Three qubits, and one mode with transverse coupling

With Pauli matrices X, Y, Z and an untruncated oscillator a, in units of a's quantum,
H = 0.5(Z₁ + Z₂) + Z₃ + a†a + (0.4(X₁ + X₃) − 0.8X₂)(a + a†).
Bound the ground energy E from below, by sums of squares and by constraints on the ground state's moments.

Bounds are rounded outwards (lower ones down, upper ones up). Gaps and percentages come from the printed numbers, unless stated otherwise.

H is real and commutes with Z₁Z₂Z₃(−1)^(a†a). A Ritz state with up to 16 quanta gives E ≤ −3.112045, which is S ≈ 1.11 below the uncoupled level at −2.000. Dropping the square A†A with A = 0.4(X₁ + X₃) − 0.8X₂ + a leaves −0.96 + 0.5(Z₁ + Z₂) + Z₃ + 0.64(X₁X₂ + X₂X₃) − 0.32X₁X₃, so E ≥ −3.4117, a gap of 0.27 S.

Any other squares A†A may be dropped too, if what remains acts on the qubits alone. Letting A combine a, a† and qubit operators of the same symmetry gives −3.1609, closing 84% of that gap. Further terms in A, the best pair first, with the runners-up in brackets:
X₁X₂a and X₁X₂a†: −3.1218, 97% closed (in their place, the pair with X₂X₃a would reach about −3.1343 and that with X₁X₃a −3.1379).
iY₁X₃a and iY₁X₃a†: −3.1198, 97% closed (in their place, the pair with Z₁X₂X₃a would reach about −3.1198 and that with X₁X₃a −3.1200).
Y₁Y₂Z₃a and Y₁Y₂Z₃a†: −3.1169, 98% closed (in their place, the pair with Z₁Z₂a would reach about −3.1172 and that with Z₁Z₂Z₃a −3.1177).

Pruned and rounded, such a certificate is H = R + Σ Qᵢⱼvᵢ†vⱼ, with Q positive semidefinite and given by its lower triangle:
v = (X₁, iY₁, X₂, iY₂, X₃, iY₁Z₃, iZ₁Y₃, a, a†, X₁X₂a, X₁X₂a†),
Q = [0.164; −0.2, 0.274; −0.321, 0.382, 0.649; 0.08, −0.109, −0.153, 0.046; 0.163, −0.208, −0.319, 0.084, 0.168; −0.195, 0.265, 0.372, −0.106, −0.203, 0.26; 0.173, −0.234, −0.33, 0.094, 0.18, −0.228, 0.204; 0.227, −0.242, −0.474, 0.097, 0.218, −0.236, 0.209, 0.38; 0.173, −0.242, −0.326, 0.097, 0.182, −0.236, 0.209, 0.198, 0.22; −0.171, 0.232, 0.326, −0.093, −0.178, 0.226, −0.2, −0.207, −0.207, 0.2; 0.171, −0.232, −0.326, 0.093, 0.178, −0.226, 0.2, 0.207, 0.207, −0.198, 0.2].
Expanding reproduces H's terms with oscillators, for example:
X₁a: 0.227 + 0.173 + 0.326 − 0.326 = 0.4
X₂a: −0.171 + 0.171 − 0.474 − 0.326 = −0.8
X₃a: 0.218 + 0.182 = 0.4
a†a: 0.38 + 0.22 + 0.2 + 0.2 = 1
iY₁a: 0.242 − 0.242 = 0
iY₂a: −0.097 + 0.097 = 0
X₁Z₂a: 0.093 − 0.093 = 0
Z₁X₂a: −0.232 + 0.232 = 0
iY₁Z₃a: 0.236 − 0.236 = 0
iZ₁Y₃a: −0.209 + 0.209 = 0
What remains is R = −2.185 + 0.1Z₁ + 0.194Z₂ + 0.47Z₃ + 0.228X₁X₂ + 0.218Y₁Y₂ + 0.13X₁X₃ + 0.06Y₁Y₃ − 0.03Z₁Z₃ + 0.638X₂X₃ + 0.212Y₁Y₂Z₃ − 0.188Z₁Y₂Y₃, whose lowest eigenvalue gives E ≥ −3.184. This short version closes 76% of the first gap.

Allowing every A that is linear in the oscillator is the same as minimizing ⟨H⟩ over moments of degree 2 with all ⟨A†A⟩ ≥ 0, and gives −3.1151. An eigenstate also has ⟨[H, O]⟩ = 0, which that optimum violates. Of the most violated cases, these four gain most, with shares from unrounded bounds:
[H, X₁X₃a²] = −0.8(X₁a + X₃a) + 1.6X₁X₂X₃a − 2X₁X₃a² + 2iX₁Y₃a² + iY₁X₃a² has the mean −0.051. Imposed alone, it closes 3.6% of what is left.
[H, X₂X₃a²] = −0.8X₂a + 1.6X₃a − 0.8X₁X₂X₃a − 2X₂X₃a² + 2iX₂Y₃a² + iY₂X₃a² has the mean 0.040. Imposed alone, it closes 2.4% of what is left.
[H, X₂a] = 0.8 − 0.4(X₁X₂ + X₂X₃) − X₂a + iY₂a has the mean −0.0078. Imposed alone, it closes 1.8% of what is left.
[H, X₁X₂a²] = 1.6X₁a − 0.8X₂a − 0.8X₁X₂X₃a − 2X₁X₂a² + i(X₁Y₂a² + Y₁X₂a²) has the mean 0.027. Imposed alone, it closes 1.6% of what is left.
A ground state has ⟨O†[H, O]⟩ ≥ 0 as well, since O cannot lower its energy. One case limits the fourth moment:
O = a²: ⟨0.8(X₁a†²a + X₃a†²a) − 1.6X₂a†²a + 2a†²a²⟩ ≤ 0.

In the table O runs over the products whose commutator fits the degree, and ⟨Oᵢ†[H, Oⱼ]⟩ is a positive matrix. A row keeps the bound from a subset of its constraints if that came out higher.
constraints | moments | lower bound | gap/S | time
degree 2: squares | 103 | −3.1151 | 0.0028 | 30 ms
and [H, O] | 103 | −3.11237 | 2.9e-4 | 30 ms
and O†[H, O] | 103 | −3.112058 | 1.2e-5 | 0.2 s
degree 4: squares alone | 251 | −3.1151 | 0.0028 | 0.2 s
and O†[H, O] for O = a² | 251 | −3.1141 | 0.0019 | 0.2 s
and [H, O] | 251 | −3.11221 | 1.5e-4 | 0.2 s
and O†[H, O] | 251 | −3.112058* | 1.2e-5 | 3 s
*Proved, but the solver was too inaccurate to tell whether these constraints give more.
Squares of degree 4 alone gain nothing, as their quartic terms cannot cancel. The solver's residuals are bounded with the ground state's ‖aᵏψ‖ ≤ 1.6ᵏ, which follows from taking those powers for O.

With ⟨H⟩ held below the Ritz bound, the sixth row encloses these moments of the equal mixture of ground states:
moment | first row's optimum (uncertified) | proved
⟨Z₁⟩ | −0.459 | [−0.458, −0.455]
⟨Z₂⟩ | −0.275 | [−0.275, −0.271]
⟨Z₃⟩ | −0.687 | [−0.688, −0.686]
⟨X₁a⟩ | −1.257 | [−1.257, −1.251]
⟨X₂a⟩ | 1.349 | [1.339, 1.344]
⟨X₃a⟩ | −1.046 | [−1.045, −1.040]
⟨a²⟩ | 2.000 | [1.988, 1.996]
⟨a†a⟩ | 1.940 | [1.91, 1.93]